CH₃⁸⁺ as a square: a lower bound from the local energy of a combination of Slater functions

An electron moves around these fixed nuclei, with positions (x, y, z) in bohr:
  1: charge 6 at (0.003, 0.003, 0)
  2: charge 1 at (−0.277, 0.003, 0)
  3: charge 1 at (−0.277, −0.277, 0)
  4: charge 1 at (0.003, −0.277, 0)
E is the ground-state energy. In atomic units, without the constant repulsion between the nuclei, H = −∇²/2 + V, where V is the sum over the nuclei of −(charge)/(distance from the nucleus). Write Δ for ∇².
A variational calculation with many Gaussians gives E ≈ −27.352 (computed). The task is to prove a lower bound without a basis set.

Terms that are alike share a coefficient, and are written as sums:
  Σ is over all the nuclei
  Σ_A is over nucleus 1
  Σ_B is over nuclei 2 and 4
  Σ_K is over the pairs (1, 2) and (1, 4), 0.28 apart
  Σ_L is over the pairs (2, 3) and (4, 3), 0.28 apart
  Σ_M is over the pair (1, 3), 0.40 apart
  Σ_N is over the pair (2, 4), 0.40 apart
  Σ_T is over the triples (1, 2, 3) and (1, 4, 3)
Inside a sum, a, b and d are the electron's distances from the first, second and third nucleus. So |∇a| = 1 and Δa = 2/a, and c = ∇a·∇b is the cosine of the angle between the directions to the two nuclei. Also r² = x² + y² + z².

For a positive function P, which may have cusps but no kink across a surface, the local energy of φ = P is
  W = Hφ/φ = V − ΔP/(2P).
For any state ψ, integration by parts gives ⟨ψ|H − W|ψ⟩ = ∫|∇ψ − ψ∇φ/φ|²/2 ≥ 0, so E ≥ inf W (Barta's inequality). If P is a linear combination of fixed functions, W ≥ a given bound is one linear constraint on the coefficients for each point, so the best bound comes from linear programs, and needs no integrals. Only a few constraints are active. Adding a multiple of f to P changes W at the rate ((V − W)f − Δf/2)/P. The sum of these rates, weighted by the active constraints' Lagrange multipliers, is the rate at which the best bound starts to change, so it gives the coefficient's sign. The exception is an f that outgrows P far away, as a negative coefficient would then make P negative. Limits are for ε → 0⁺. Where W diverges, the constraint is that its leading coefficient is not negative, and the rates are those of that coefficient. The rates use the printed coefficients. Multipliers and optimized values are only computed. The multipliers add up to 1, apart from those where W diverges, and negligible ones are left out. “Proved” means that P > 0 and W ≥ the bound were verified for all configurations by interval arithmetic on boxes, with 1/r as a coordinate far away, and with each pole bounded through its coefficient. Proved bounds are rounded down, and the gaps and their percentages come from the bounds and E as printed.

Far away, W tends to −k²/2 if P falls off as exp(−kr), so the bound can only approach E if k ≤ √(−2E) ≈ 7.40. Start with equal orbitals on all the nuclei, P = Σ(exp(−7.1a)). At a nucleus, W has a pole with coefficient 7.1/P minus the charge. For one nucleus of each kind:
  nucleus 1: P ≈ 1.334, coefficient −0.678
  nucleus 2: P ≈ 1.334, coefficient 4.322
  nucleus 3: P ≈ 1.334, coefficient 4.322
A negative pole leaves W unbounded below, so this gives no bound.

Each new term comes from a scan of simple ones, with exponents and constants sized from the variational calculation. Every candidate in turn is added, with all the coefficients roughly optimized, and is set aside if that fails or makes them very large. One of the rest is picked by how close its bound comes to the computed E, with a penalty for a long formula. The other candidates shown are sampled afterwards, favouring those that gain, but leaving out any that beat it or nearly tie. Pairs of the candidates shown are tried too, though some may be skipped. A pair is kept only if it looks clearly better than those tried that include the term picked and have no tiny coefficient. These tries are reported only when they are adopted.

Round 1. About 140 candidates are tried for a term βf, including these:
  f = Σ_M(a² exp(−7.1b)), Δf = Σ_M((6 − 14.2a²/b + 50.41a² − 28.4ac) exp(−7.1b)). It outgrows P far away, so β ≥ 0.
  f = Σ_B(exp(−10a)), Δf = Σ_B((100 − 20/a) exp(−10a)).
  f = Σ_K(exp(−7.1a)/(0.5 + b)), Δf = Σ_K((−14.2/(a(0.5 + b)) + 50.41/(0.5 + b) − 2/(b(0.5 + b)²) + 14.2c/(0.5 + b)² + 2/(0.5 + b)³) exp(−7.1a)).
  f = Σ_K(ab exp(−5a − 5b)), Δf = Σ_K((2a/b + 2b/a − 10a(2 + c) − 10b(2 + c) + 2c + 50ab(1 + c)) exp(−5a − 5b)).
  f = Σ_M(exp(−7.1a)/(0.5 + b)), Δf = Σ_M((−14.2/(a(0.5 + b)) + 50.41/(0.5 + b) − 2/(b(0.5 + b)²) + 14.2c/(0.5 + b)² + 2/(0.5 + b)³) exp(−7.1a)).
  f = Σ_N(exp(−7.1b)/(0.5 + a) + exp(−7.1a)/(0.5 + b)), Δf = Σ_N((−14.2/(a(0.5 + b)) + 50.41/(0.5 + b) − 2/(b(0.5 + b)²) + 14.2c/(0.5 + b)² + 2/(0.5 + b)³) exp(−7.1a) + (−14.2/(b(0.5 + a)) + 50.41/(0.5 + a) − 2/(a(0.5 + a)²) + 14.2c/(0.5 + a)² + 2/(0.5 + a)³) exp(−7.1b)).
With all the coefficients optimized again:
  f | best β | bound
  Σ_M(a² exp(−7.1b)) | no bound
  Σ_B(exp(−10a)) | no bound
  Σ_K(exp(−7.1a)/(0.5 + b)) | 1.9 | −33
  Σ_K(ab exp(−5a − 5b)) | −15 | −44
  Σ_M(exp(−7.1a)/(0.5 + b)) | 5.3 | −32
  Σ_N(exp(−7.1b)/(0.5 + a) + exp(−7.1a)/(0.5 + b)) | −0.43 | −46
Keep Σ_M(exp(−7.1a)/(0.5 + b)), so that P = Σ(exp(−7.1a)) + β Σ_M(exp(−7.1a)/(0.5 + b)).
With β = 5, E ≥ −32 is proved, which leaves a gap of 4.6 to the computed E.
At the optimum, the active constraint is:
  (1) (0.23, −0.08, 0), 0.24 from nucleus 1: multiplier 1

Round 2. About 140 candidates are tried for a term γf, including these:
  f = Σ_L(a exp(−7.1b)), Δf = Σ_L((2/a − 14.2a/b + 50.41a − 14.2c) exp(−7.1b)). It outgrows P far away, so γ ≥ 0.
  f = Σ_A(a² exp(−10a)), Δf = Σ_A((6 − 60a + 100a²) exp(−10a)).
  f = Σ_T(abd exp(−2.4a − 2.4b − 2.4d)).
  f = Σ_K(exp(−3.55a − 7.1b)), Δf = Σ_K((−7.1/a − 14.2/b + 12.6025(5 + 4c)) exp(−3.55a − 7.1b)).
  f = Σ_A(exp(−7.1a)), Δf = Σ_A((50.41 − 14.2/a) exp(−7.1a)).
  f = exp(−7.1√(0.1 + r²)), Δf = (50.41r²/(0.1 + r²) + 7.1r²/((0.1 + r²)√(0.1 + r²)) − 21.3/√(0.1 + r²)) exp(−7.1√(0.1 + r²)).
  f = Σ_A(a exp(−7.1a)), Δf = Σ_A((2/a − 28.4 + 50.41a) exp(−7.1a)). It outgrows P far away, so γ ≥ 0.
With all the coefficients optimized again:
  f | rate at (1) | best γ | bound
  Σ_L(a exp(−7.1b)) | −0.040 | no gain (meaning under about 1% of what is left to gain)
  Σ_A(a² exp(−10a)) | 0.099 | 40 | −30.9
  Σ_T(abd exp(−2.4a − 2.4b − 2.4d)) | 0.028 | 16 | −31.9
  Σ_K(exp(−3.55a − 7.1b)) | −0.48 | −0.47 | −31.8
  Σ_A(exp(−7.1a)) | 0.63 | 6.4 | −31.0
  exp(−7.1√(0.1 + r²)) | 0.68 | 11 | −30.0
  Σ_A(a exp(−7.1a)) | 0.59 | 11 | −30.2
Keep exp(−7.1√(0.1 + r²)), so that P = Σ(exp(−7.1a)) + β Σ_M(exp(−7.1a)/(0.5 + b)) + γ exp(−7.1√(0.1 + r²)).
With γ = 10 and β = 13, E ≥ −30.1 is proved, which leaves a gap of 2.7.
At the optimum, the active constraints are:
  (1) (0.08, 0.08, 0), 0.11 from nucleus 1: multiplier 0.66
  (2) (0.1, −0.19, 0), 0.13 from nucleus 4: multiplier 0.34

Round 3. So far k = 7.1. Try other values in P = Σ(exp(−ka)) + β Σ_M(exp(−ka)/(0.5 + b)) + γ exp(−k√(0.1 + r²)), optimizing the coefficients for each:
  k = 5.3: no bound
  k = 5.9: no bound
  k = 6.4: −30.31
  k = 6.9: −30.10
  k = 7.1: −30.02
  k = 7.3: −30.18
So k stays at 7.1.

Round 4. About 140 candidates are tried for a term δf, including these:
  f = Σ_N(ab exp(−10a − 10b)), Δf = Σ_N((2a/b + 2b/a − 20a(2 + c) − 20b(2 + c) + 2c + 200ab(1 + c)) exp(−10a − 10b)).
  f = Σ_M(exp(−3.55a − 3.55b)/(a + b)), Δf = Σ_M((−7.1/(a(a + b)) − 7.1/(b(a + b)) + 25.205(1 + c)/(a + b) − 2/(a(a + b)²) − 2/(b(a + b)²) + 14.2(1 + c)/(a + b)² + 4(1 + c)/(a + b)³) exp(−3.55a − 3.55b)).
  f = Σ_N(ab exp(−5a − 5b)), Δf = Σ_N((2a/b + 2b/a − 10a(2 + c) − 10b(2 + c) + 2c + 50ab(1 + c)) exp(−5a − 5b)).
  f = Σ_L((a² − b²) exp(−10a)), Δf = Σ_L((−60a + 20b²/a + 100a² − 100b² + 40bc) exp(−10a)).
  f = Σ_M(exp(−7.1b)/(0.2 + a)), Δf = Σ_M((−14.2/(b(0.2 + a)) + 50.41/(0.2 + a) − 2/(a(0.2 + a)²) + 14.2c/(0.2 + a)² + 2/(0.2 + a)³) exp(−7.1b)).
  f = Σ_A(a² exp(−10a)).
  f = Σ_M(exp(−7.1a − 3.55b)), Δf = Σ_M((−14.2/a − 7.1/b + 12.6025(5 + 4c)) exp(−7.1a − 3.55b)).
With all the coefficients optimized again:
  f | rates at (1), (2) | weighted sum | best δ | bound
  Σ_N(ab exp(−10a − 10b)) | −0.00071, 0.00093 | −0.00015 | no gain
  Σ_M(exp(−3.55a − 3.55b)/(a + b)) | −0.83, −0.42 | −0.69 | −1.0 | −29.24
  Σ_N(ab exp(−5a − 5b)) | −0.0091, 0.0023 | −0.0052 | no gain
  Σ_L((a² − b²) exp(−10a)) | 0.038, −0.37 | −0.10 | no gain
  Σ_M(exp(−7.1b)/(0.2 + a)) | −0.57, −0.54 | −0.56 | −0.60 | −29.76
  Σ_A(a² exp(−10a)) | −0.032, 0.017 | −0.015 | −40 | −29.53
  Σ_M(exp(−7.1a − 3.55b)) | −0.17, −0.069 | −0.14 | −5.0 | −29.48
Keep Σ_M(exp(−3.55a − 3.55b)/(a + b)), so that P = Σ(exp(−7.1a)) + β Σ_M(exp(−7.1a)/(0.5 + b)) + γ exp(−7.1√(0.1 + r²)) + δ Σ_M(exp(−3.55a − 3.55b)/(a + b)).
With δ = −1, γ = 10 and β = 10.6, E ≥ −29.28 is proved, which leaves a gap of 1.9.

So far, P = Σ(exp(−7.1a)) + 10.6 Σ_M(exp(−7.1a)/(0.5 + b)) + 10 exp(−7.1√(0.1 + r²)) − Σ_M(exp(−3.55a − 3.55b)/(a + b))
gives E ≥ −29.28. The gap is 7.0% of the binding energy, −E.

The search went further. Those steps are left out, as each gained little or was not proved, but they did lead to a better bound. The best one proved is E ≥ −28.85, which leaves a gap of 1.5, and comes from
  P = Σ(exp(−7.1a)) + 7.2 Σ_M(exp(−7.1a)/(0.5 + b)) + 12 exp(−7.1√(0.1 + r²)) − 0.7 Σ_M(exp(−3.55a − 3.55b)/(a + b)) − 28 Σ_A(a² exp(−10a)) + 3 Σ_K((b² − a²) exp(−10b)).